Carrying a lower bound's operators from one geometry to the next: one C–N π bond and one N–H σ bond of protonated hydrogen cyanide with its N–H4 bond stretched to 1.30 Å

Protonated hydrogen cyanide (CH₂N⁺, SMILES C#[NH+]), with its N–H4 bond stretched from 1.02 to 1.30 Å. Bond lengths in Å: C–N 1.13. We keep 4 electrons in 4 atom-centred combinations of RHF/def2-SVP orbitals, and freeze the other 10. They are 1 = sp(N→H4), 2 = s(H4), 3 = p(C), 4 = p(N).

Let a_p and b_p remove an up and a down electron from orbital p, and E_pq = a_p†a_q + b_p†b_q. Then H = Σ h_pq E_pq + ½ Σ (pq|rs) (E_pq E_rs − δ_qr E_ps) is defined by these rounded integrals, with h_pq = h_qp and (pq|rs) = (qp|rs) = (rs|pq). Any others are set to zero. That can drop small repulsion integrals, apart from their mean field, which we add to h. With that and the rounding, this H is only a model of the active space. Energies are in millihartree.
h11 = −2736, h22 = −1751, h33 = −1645, h44 = −2418, h12 = −259, h34 = −177
(11|11) = 892, (11|22) = 460, (11|33) = 333, (11|44) = 706, (22|22) = 754, (22|33) = 204, (22|44) = 356, (33|33) = 646, (33|44) = 387, (44|44) = 757
(12|12) = 12, (13|13) = 4, (14|14) = 85, (24|24) = 3, (34|34) = 7
(11|12) = −8, (11|34) = −21, (22|12) = 9, (22|34) = −6, (33|12) = −2, (33|34) = −2, (44|12) = −15, (44|34) = −8
(13|14) = −12

E₀ is the lowest energy of this finite-basis H for 4 electrons with total spin 0. ⟨H⟩ is linear in the moments γ_pq = ⟨E_pq⟩ and Γ(pq|rs) = ⟨E_pq E_rs⟩ − δ_qr γ_ps, the spin-free one- and two-electron reduced density matrices (RDMs). As H is real, we can take the state to be real, with γ_pq = γ_qp and Γ(pq|rs) = Γ(rs|pq) = Γ(qp|sr). Minimizing ⟨H⟩ over all values of the moments that meet a chosen set of necessary conditions is a semidefinite program, and gives a lower bound (the variational 2-RDM method, or bootstrap).

Our operators are the excitations E_pq, the triplet excitations M_pq = √6 b_p†a_q, the singlet pairs S_pq = b_q a_p + b_p a_q, the triplet pairs T_pq = √6 a_q a_p, the hole pairs S† and T†, and c_p = √2 a_p and c†. The square roots only clear fractions. Averaging a state over all directions of its spin leaves γ and Γ unchanged, so we always do so, for trial states too. Then γ and Γ determine the averages of our operators' products, through ⟨a_p†a_q⟩ = γ_pq/2, ⟨a_p†b_r†b_s a_q⟩ = [2Γ(pq|rs) + Γ(ps|rq)]/6 and ⟨a_p†a_r†a_s a_q⟩ = [Γ(pq|rs) − Γ(ps|rq)]/6, and the same with a and b exchanged.

The N-representability conditions that we impose are:
- Sum rules, two for the number of electrons and one for the total spin: Σ γ_pp = 4, Σ_r Γ(pq|rr) = 3γ_pq and Σ_r Γ(pr|rq) = 0.
- The square O†O has ⟨O†O⟩ ≥ 0 for every real combination O of the operators in a chosen basis, so that their moment matrix ⟨A†B⟩ is positive semidefinite. It has a block for each type of operator, and the constant 1 counts as type E. Complete blocks give the P (S, T), Q (S†, T†) and G (E, M) conditions.

For a cubic operator O, the three-body terms cancel in the anticommutator {O†, O} = O†O + OO†, which we take as its square. So ⟨{O†, O}⟩ ≥ 0 is one more condition on the same moments (Erdahl). Cubic operators in the basis get blocks of their own, with entries ⟨{A†, B}⟩. The blocks Ec and Ma hold the products E_pq c_r (spin 1/2) and M_pq a_r (spin 3/2), and if complete they give the T2 condition. Sc and Ta hold S_pq c_r (spin 1/2) and T_pq a_r (spin 3/2), and give T1. Not all are independent, as S_pq c_r + S_qr c_p + S_rp c_q = 0.

This H is small enough to diagonalize, so we do that first. To make a trial state, we take the main kets of the exact lowest state, and optimize and round their amplitudes. This trial state, which we don't normalize, gives an upper bound. In its kets, pq creates the singlet pair a_p†b_q† + a_q†b_p†, and pp creates a_p†b_p†.
ψ = 200|11 34⟩ + 177|11 44⟩ + 145|12 34⟩ + 141|12 44⟩ + 112|11 33⟩ + 66|12 33⟩ + 63|22 44⟩ + 53|22 34⟩ + 22|22 33⟩ + 13|14 23⟩ − 9|33 44⟩ − 3|11 22⟩
Its energy is U ≈ −6956.715, and its correlation energy, counted from the determinant of its most occupied natural orbitals, is 47. The orbitals hold 1.44, 0.56, 0.79 and 1.21 electrons. By the gap we mean U minus the lower bound, and by a gain or loss a rise or fall of the lower bound. We also use E₀ to judge our progress and decide when to stop.

We start with every linear and quadratic operator in the basis. The bound is then −6958.919.

At each step we look for single operators or small groups that would rule out the current minimizer, and shortlist them, mainly by cheap estimates that use ψ. We try each candidate by solving again, and keep the one that raises the bound most per operator. Those that we show or work through are picked afterwards: the winner, and a sample that favours large gains and violations. Choices are made before rounding, and ties or very near ties are broken arbitrarily. Gains, losses and computed bounds follow from the rounded gaps, so a very small gain or loss shows as zero. Moments, matrix entries, weights and other diagnostics are each rounded from unrounded values, so they can disagree in the last digits, or show as zero when small. Numbers are computed in floating point unless they are called proved. Proved bounds are rounded outwards, and the windows between them come from the printed numbers, as do percentages. By the minimizer we mean the optimal moments, taken near their analytic centre if they aren't unique.

The dual solution is a certificate: it writes ⟨H⟩ as the bound plus nonnegative terms, such as weighted squares. A term's slack is its value in ψ, so the slacks add up to the gap and show where the bound, or ψ, falls short. In a tight certificate, an operator's square can therefore have a large weight only if the operator nearly annihilates ψ. A certificate's split into squares isn't unique, so squares that we quote in different places can come from different splits. If a square averages to −v at the minimizer, forcing it up to zero should raise the bound by about kv²/2, where k is its stiffness. A new operator often gains more than that, since it allows other squares too. One extra solve gives the stiffness of every square: 1/k = gᵀ(∇²Φ)⁻¹g, where g is the gradient of that average with respect to the independent moments, and Φ = −μ Σ log det is the interior-point solver's barrier, summed over the blocks and scalar inequalities, at the central path's point with μ = gap/200.

Step 1. The gap is 2.204. We try 22 candidates, and show 10.
Terms with most slack, taking at most one from each block: the square of E41 + 0.78 E32 − 0.57 E23 − 0.48 E42 + … with weight 40 has 0.6; the square of M44 + 0.85 M33 − 0.75 M43 − 0.61 M12 + … with weight 35 has 0.41.
(a) The minimizer has Γ(22|22) = 0.0742 (0.0776 in ψ) and Γ(13|23) = −0.023 (−0.008 in ψ; coefficient 0 in ⟨H⟩). For A = S22c1 and B = S33c2,
⟨{A†, A}⟩ = 8 − 4γ11 − 8γ22 + 4Γ(11|22) + 4Γ(22|22) = −0.0005
⟨{A†, B}⟩ = −4Γ(13|23) = 0.092, ⟨{B†, B}⟩ = 8 − 4γ22 − 8γ33 + 4Γ(22|33) + 4Γ(33|33) = 1.69
So O = A − 0.05B has ⟨{O†, O}⟩ = −0.0055, against 0.0038 in ψ.
Adding S22c1 and S33c2 would give the enlarged matrix the lowest eigenvalue −0.0055, whose eigenvector's square has stiffness 30000, which suggests a gain of 0.45. They gain 0.396, and separately they gain 0.012 and 0.000.
(b) The minimizer has Γ(11|33) = 1.179 (1.174 in ψ) and Γ(12|21) = 0.488 (0.480 in ψ; coefficient 12 in ⟨H⟩, counting every term with this moment). For A = M31a2 and B = M12a4,
⟨{A†, A}⟩ = 3γ33 + Γ(11|22) − 2Γ(11|33) − Γ(12|21) − Γ(13|31) − 2Γ(22|33) − Γ(23|32) = 0.0001
⟨{A†, B}⟩ = 3Γ(13|14) = 0.084, ⟨{B†, B}⟩ = 3γ11 − 2Γ(11|22) − 2Γ(11|44) − Γ(12|21) − Γ(14|41) + Γ(22|44) − Γ(24|42) = 1.37
So O = A − 0.06B has ⟨{O†, O}⟩ = −0.0050, against 0.0025 in ψ.
Adding M12a4 and M31a2 would give eigenvalue −0.0050 and stiffness 34000, so we expect 0.43. They gain 0.491, though neither helps alone.
(c) The minimizer has Γ(33|33) = 0.1660 (0.1680 in ψ) and Γ(13|14) = 0.028 (0.013 in ψ; coefficient −24 in ⟨H⟩). For A = S33c4 and B = S11c3,
⟨{A†, A}⟩ = 8 − 8γ33 − 4γ44 + 4Γ(33|33) + 4Γ(33|44) = 0.0002
⟨{A†, B}⟩ = −4Γ(13|14) = −0.112, ⟨{B†, B}⟩ = 8 − 8γ11 − 4γ33 + 4Γ(11|11) + 4Γ(11|33) = 1.83
So O = A + 0.06B has ⟨{O†, O}⟩ = −0.0067, against 0.0033 in ψ.
Adding S11c3 and S33c4 would give eigenvalue −0.0067 and stiffness 19000, so we expect 0.43. They gain 0.491, though neither helps alone.
Gains from other candidates: E13c2, E41c2 and E42c1 → 0.385; E31c2, E32c1 and E41c1 → 0.547; E32c2, E41c2 and E42c1 → 0.696; M21a3, M22a4 and M33a4 → 0.510; M23a4 → 0.012; M23a4 and M31a4 → 0.396; S22c1 → 0.012.
We keep M12a4 and M31a2.

In tables, O combines the new operators, and perhaps some already in the basis, so that its square has a negative average at the minimizer.

Steps 2 and 3, showing only what we keep:
step | gap | add | O | ⟨{O†, O}⟩ | in ψ | gain
2 | 1.713 | M21a3, M22a4, M33a4 | M33a4 − 0.2 M22a4 + 0.15 M21a3 | −0.010 | 0.0013 | 0.682
3 | 1.031 | M43a4 | M33a4 − 0.9 M43a4 + 0.3 M21a3 − 0.3 M22a4 | −0.011 | 0.0047 | 0.210

With 6 operators added, the gap is 0.821. We stop here, because the gap is small enough. Complete blocks would leave 0.035. We try removing each cubic operator in turn, but drop none.

The sum-of-squares certificate for the conditions that we chose, rounded to rational numbers and verified in exact arithmetic, proves E₀ ≥ −6957.537. These are some of its main squares:
weight | operator | slack
327 | E11 + 0.94 E44 − 0.66 E12 − 2.65 + … | 0.21
144 | E33 + 0.66 E43 − 0.36 E44 − 0.53 + … | 0.18
64 | S33 − 0.84 S34 + 0.34 S44 + 0.05 S12 + … | 0.05
97 | M33a4 − 0.28 M22a4 + 0.23 M21a3 − 0.16 M43a4 + … | 0.01
The operator E11 − 1.6 E12 takes an electron from the antibonding combination of sp(N→H4) and s(H4), φ1 − 1.6φ2 (where φ_p is orbital p), which holds only 0.03 electrons. So its square averages to only 0.12 in ψ, against 2.4 for E11 alone.
The operator E43 − 0.8 E44 takes an electron from the antibonding combination of p(C) and p(N), φ3 − 0.8φ4, which holds only 0.06 electrons. So its square averages to only 0.13 in ψ, against 1.4 for E43 alone.
The operator S33 − 0.8 S34 takes an electron from the antibonding combination of p(C) and p(N), φ3 − 0.8φ4, which holds only 0.06 electrons. So its square averages to only 0.11 in ψ, against 0.34 for S33 alone.

With the trial state, we have proved −6957.537 ≤ E₀ ≤ −6956.715, a window of 0.822, or 1.7% of ψ's correlation energy. Our earlier diagonalization gave E₀ ≈ −6956.723, so the lower bound is off by 0.814 and the upper by 0.008.

The next geometry: one C–N π bond and one N–H σ bond of protonated hydrogen cyanide with its N–H4 bond stretched to 1.50 Å. We number each geometry's orbitals to match the last as well as we can, by their names, integrals and mean-field density, and carry each operator over by those numbers. H now has these integrals:
h11 = −2676, h22 = −1666, h33 = −1627, h44 = −2380, h12 = −182, h34 = −178
(11|11) = 852, (11|22) = 412, (11|33) = 328, (11|44) = 690, (22|22) = 727, (22|33) = 192, (22|44) = 323, (33|33) = 644, (33|44) = 387, (44|44) = 757
(12|12) = 10, (13|13) = 4, (14|14) = 85, (24|24) = 2, (34|34) = 7
(11|12) = −9, (11|34) = −20, (22|34) = −4, (33|12) = −3, (33|34) = −2, (44|12) = −14, (44|34) = −8
(13|14) = −12

As before, we first diagonalize H and make a trial state:
ψ = 200|11 34⟩ + 173|11 44⟩ + 137|12 34⟩ + 134|12 44⟩ + 114|11 33⟩ + 61|12 33⟩ + 49|22 44⟩ + 40|22 34⟩ + 16|22 33⟩ + 15|14 23⟩ − 9|33 44⟩
Its energy is U ≈ −6738.403, and its correlation energy, counted from the determinant of its most occupied natural orbitals, is 50. The orbitals hold 1.49, 0.51, 0.80 and 1.20 electrons.

With the same 6 cubic operators, the bound is −6739.739 and the gap is 1.336. This is what removing some of them would lose, for the last H and for this one:
operator | loss before | loss now
M12a4 | 0.210 | 0.273
M21a3 | 0.531 | 0.419
M22a4 | 0.669 | 0.489
M31a2 | 0.708 | 0.597
M33a4 | 0.699 | 0.519
M43a4 | 0.210 | 0.261

Step 1. The gap is 1.336. We try 24 candidates, and show 8.
Slack in each block or other part of the certificate, leaving out any that rounds to zero: E 0.66, M 0.20, S 0.17, S† 0.04, T 0.10, T† 0.11, Ma 0.06.
(a) The minimizer has Γ(34|43) = 0.6257 (0.6228 in ψ; coefficient 7 in ⟨H⟩) and Γ(11|44) = 1.733 (1.747 in ψ). For A = M43a4, B = M11a3 and C = M12a4,
⟨{A†, A}⟩ = 3γ44 − Γ(33|44) − 2Γ(34|43) − 3Γ(44|44) = 0.0088
⟨{A†, B}⟩ = Γ(11|44) + 2Γ(14|41) = −0.102, ⟨{B†, B}⟩ = 3γ11 − 3Γ(11|11) − Γ(11|33) − 2Γ(13|31) = 1.28
⟨{A†, C}⟩ = −Γ(12|34) − 2Γ(14|32) = −0.066, ⟨{B†, C}⟩ = Γ(12|34) − Γ(14|32) = 1.254, ⟨{C†, C}⟩ = 3γ11 − 2Γ(11|22) − 2Γ(11|44) − Γ(12|21) − Γ(14|41) + Γ(22|44) − Γ(24|42) = 1.45
So O = A + 0.22B − 0.15C has ⟨{O†, O}⟩ = −0.0045, against 0.0026 in ψ.
Adding M11a3 would give eigenvalue −0.010 and stiffness 5100, so we expect 0.26. It gains 0.212.
(b) The minimizer has Γ(34|43) = 0.6257 (0.6228 in ψ; coefficient 7 in ⟨H⟩) and Γ(14|32) = −0.396 (−0.389 in ψ; coefficient 0 in ⟨H⟩). For A = M33a4, B = M21a4, C = M21a3 and D = M12a4,
⟨{A†, A}⟩ = 3γ33 − 3Γ(33|33) − Γ(33|44) − 2Γ(34|43) = 0.0116
⟨{A†, B}⟩ = −Γ(12|33) − 2Γ(13|32) = 0.0677, ⟨{B†, B}⟩ = 3γ22 − 2Γ(11|22) + Γ(11|44) − Γ(12|21) − Γ(14|41) − 2Γ(22|44) − Γ(24|42) = 1.762
⟨{A†, C}⟩ = Γ(12|34) + 2Γ(14|32) = 0.0662, ⟨{B†, C}⟩ = Γ(11|34) − Γ(13|41) − 2Γ(22|34) − Γ(23|42) = 1.380, ⟨{C†, C}⟩ = 3γ22 − 2Γ(11|22) + Γ(11|33) − Γ(12|21) − Γ(13|31) − 2Γ(22|33) − Γ(23|32) = 1.441
⟨{A†, D}⟩ = −Γ(12|33) − 2Γ(13|32) = 0.0677, ⟨{B†, D}⟩ = −3Γ(12|12) = −0.656, ⟨{C†, D}⟩ = 0, ⟨{D†, D}⟩ = 3γ11 − 2Γ(11|22) − 2Γ(11|44) − Γ(12|21) − Γ(14|41) + Γ(22|44) − Γ(24|42) = 1.45
So O = A − 0.23B + 0.18C − 0.15D has ⟨{O†, O}⟩ = −0.0030, against 0.0020 in ψ.
Adding M21a4 would give eigenvalue −0.0064 and stiffness 10000, so we expect 0.20. It gains 0.221.
Gains from other candidates: M11a2, M32a4 and M42a3 → 0.383; M11a2, M32a4 and M42a4 → 0.134; M11a2 and M42a4 → 0.034; M22a3 → 0.212; M23a4, M31a4 and M41a3 → 0.344; S22c1 → 0.094.
We keep M21a4, which takes two electrons from sp(N→H4) and p(N) and puts one into s(H4). To see why M22a4 and M21a4 go together, note that M22a4|12 34⟩ = M21a4|11 34⟩ and M22a4|14 23⟩ = −M21a4|11 34⟩. In ψ, |12 34⟩, |14 23⟩ and |11 34⟩ have amplitudes 137, 15 and 200, so they cancel in M22a4 − 0.61 M21a4. Its square averages to 0.68 in ψ, against 1.3 for M22a4 alone. The new certificate has M21a4 in the square of M43a4 − 0.94 M33a4 − 0.47 M31a2 + 0.45 M21a4 − 0.44 M22a4 + …, with weight 24, and its cross terms with M21a4 supply −10 of the coefficient −28 of Γ(12|44) in ⟨H⟩.

With 1 operator added, the gap is 1.115. We stop here, because the gap is small enough. Complete blocks would leave 0.094. We try removing each cubic operator in turn, but drop none.

The sum-of-squares certificate for the conditions that we chose, rounded to rational numbers and verified in exact arithmetic, proves E₀ ≥ −6739.519. These are some of its main squares:
weight | operator | slack
351 | E44 + 0.76 E11 − 0.48 E12 − 2.22 + … | 0.33
201 | E33 + 0.5 E43 − 0.37 E12 − 1.22 + … | 0.18
70 | M33a4 − 0.4 M43a4 + 0.23 M21a3 − 0.15 M22a4 + … | 0.004
12 | M22a4 − 0.85 M43a4 − 0.61 M12a4 − 0.51 M21a4 + … | 0.02
Note that E33|11 34⟩ = |11 34⟩. So this ket of ψ is annihilated by E33 − 1. Its square averages to 0.37 in ψ, against 1.0 for E33 alone.

With the trial state, we have proved −6739.519 ≤ E₀ ≤ −6738.403, a window of 1.116, or 2.2% of ψ's correlation energy. Our earlier diagonalization gave E₀ ≈ −6738.450, so the lower bound is off by 1.069 and the upper by 0.047.

The next geometry: one C–N π bond and one N–H σ bond of protonated hydrogen cyanide with its N–H4 bond stretched to 1.75 Å. H now has these integrals:
h11 = −2613, h22 = −1562, h33 = −1609, h44 = −2345, h12 = −117, h34 = −179
(11|11) = 814, (11|22) = 361, (11|33) = 324, (11|44) = 675, (22|22) = 702, (22|33) = 179, (22|44) = 288, (33|33) = 643, (33|44) = 387, (44|44) = 756
(12|12) = 7, (13|13) = 4, (14|14) = 85, (34|34) = 7
(11|12) = −9, (11|34) = −20, (22|12) = −5, (22|34) = −3, (33|12) = −3, (33|34) = −2, (44|12) = −12, (44|34) = −8
(13|14) = −11

As before, we first diagonalize H and make a trial state:
ψ = 200|11 34⟩ + 170|11 44⟩ + 124|12 34⟩ + 123|12 44⟩ + 117|11 33⟩ + 54|12 33⟩ + 34|22 44⟩ + 26|22 34⟩ + 16|14 23⟩ + 10|22 33⟩ − 10|33 44⟩
Its energy is U ≈ −6533.822, and its correlation energy, counted from the determinant of its most occupied natural orbitals, is 50. The orbitals hold 1.56, 0.44, 0.81 and 1.19 electrons.

With the same 7 cubic operators, the bound is −6535.356 and the gap is 1.534. This is what removing some of them would lose, for the last H and for this one:
operator | loss before | loss now
M12a4 | 0.214 | 0.272
M21a3 | 0.392 | 0.234
M21a4 | 0.221 | 0.231
M22a4 | 0.169 | 0.053
M31a2 | 0.563 | 0.461
M33a4 | 0.694 | 0.530
M43a4 | 0.390 | 0.473

Step 1. The gap is 1.534. We try 19 candidates, and show 8.
Terms with most slack: the square of E44 + 0.63 E11 − 0.36 E12 − 1.93 + … with weight 334 has 0.51; the square of T34 − 0.35 T12 with weight 19 has 0.15.
(a) The minimizer has Γ(22|44) = 0.575 (0.567 in ψ) and Γ(34|43) = 0.628 (0.621 in ψ; coefficient 7 in ⟨H⟩). For A = M23a4,
⟨{A†, A}⟩ = 3γ22 − 2Γ(22|33) − 2Γ(22|44) − Γ(23|32) − Γ(24|42) + Γ(33|44) − Γ(34|43) = −0.0051
So O = A has ⟨{O†, O}⟩ = −0.0051, against 0.0028 in ψ.
Adding M23a4 would give eigenvalue −0.0051 and stiffness 21000, so we expect 0.27. It gains 0.243.
(b) The minimizer has γ44 = 1.183 (1.189 in ψ) and Γ(11|44) = 1.794 (1.809 in ψ). For A = M43a4, B = M11a3, C = M12a4 and D = M21a3,
⟨{A†, A}⟩ = 3γ44 − Γ(33|44) − 2Γ(34|43) − 3Γ(44|44) = 0.016
⟨{A†, B}⟩ = Γ(11|44) + 2Γ(14|41) = −0.1044, ⟨{B†, B}⟩ = 3γ11 − 3Γ(11|11) − Γ(11|33) − 2Γ(13|31) = 1.152
⟨{A†, C}⟩ = −Γ(12|34) − 2Γ(14|32) = −0.068, ⟨{B†, C}⟩ = Γ(12|34) − Γ(14|32) = 1.188, ⟨{C†, C}⟩ = 3γ11 − 2Γ(11|22) − 2Γ(11|44) − Γ(12|21) − Γ(14|41) + Γ(22|44) − Γ(24|42) = 1.552
⟨{A†, D}⟩ = Γ(12|44) + 2Γ(14|42) = 0.072, ⟨{B†, D}⟩ = 3γ12 − 3Γ(11|12) − 2Γ(12|33) − Γ(13|32) = −0.591, ⟨{C†, D}⟩ = 0, ⟨{D†, D}⟩ = 3γ22 − 2Γ(11|22) + Γ(11|33) − Γ(12|21) − Γ(13|31) − 2Γ(22|33) − Γ(23|32) = 1.54
So O = A + 0.8B − 0.54C + 0.25D has ⟨{O†, O}⟩ = −0.018, against 0.0054 in ψ.
Adding M11a3 would give eigenvalue −0.011 and stiffness 7600, so we expect 0.46. It gains 0.595.
Gains from other candidates: M11a2, M32a4 and M42a3 → 0.311; M12a3 → 0.070; M22a3 → 0.595; M41a2 → 0.175; S13c4, S22c1 and S33c2 → 0.518; S22c1 → 0.243.
We keep M11a3, which takes two electrons from sp(N→H4) and p(C) and puts one into sp(N→H4). Note that (M11a3)†|12 44⟩ = (M12a4)†|11 34⟩. These kets have amplitudes 123 and 200 in ψ, so they cancel in the adjoint of M11a3 − 0.61 M12a4. Its square averages to 0.29 in ψ, against 1.1 for M11a3 alone. The new certificate has M11a3 in the square of M43a4 − 0.82 M12a4 + 0.8 M11a3 + 0.46 M22a4 + …, with weight 34.

With 1 operator added, the gap is 0.939. We stop here, because the gap is small enough. Complete blocks would leave 0.092. We try removing each cubic operator in turn, but drop none.

The sum-of-squares certificate for the conditions that we chose, rounded to rational numbers and verified in exact arithmetic, proves E₀ ≥ −6534.762. These are some of its main squares:
weight | operator | slack
413 | E44 + 0.45 E11 − 0.34 E43 − 1.77 + … | 0.45
40 | S33 − 0.96 S34 + 0.47 S44 + 0.06 S11 + … | 0.04
48 | M43a4 + 0.58 M11a3 − 0.43 M33a4 − 0.4 M12a4 + … | 0.10
26 | M33a4 − 0.91 M12a4 + 0.85 M22a4 − 0.54 M21a4 + … | 0.01
Note that M22a4|12 34⟩ = M21a4|11 34⟩ and M22a4|14 23⟩ = −M21a4|11 34⟩. In ψ, |12 34⟩, |14 23⟩ and |11 34⟩ have amplitudes 124, 16 and 200, so they cancel in M22a4 − 0.54 M21a4. Its square averages to 0.54 in ψ, against 1.1 for M22a4 alone.

With the trial state, we have proved −6534.762 ≤ E₀ ≤ −6533.821, a window of 0.941, or 1.9% of ψ's correlation energy. Our earlier diagonalization gave E₀ ≈ −6533.853, so the lower bound is off by 0.909 and the upper by 0.032.

Here is a summary, with the gap that each H has if we give it the final basis, or complete blocks:
N–H4 in Å | gap at first | added | dropped | kept | gap then | with the final basis | with complete blocks
1.3 | 2.204 | 6 | 0 | 6 | 0.821 | 0.449 | 0.035
1.5 | 1.336 | 1 | 0 | 7 | 1.115 | 0.699 | 0.094
1.75 | 1.534 | 1 | 0 | 8 | 0.939 | 0.939 | 0.092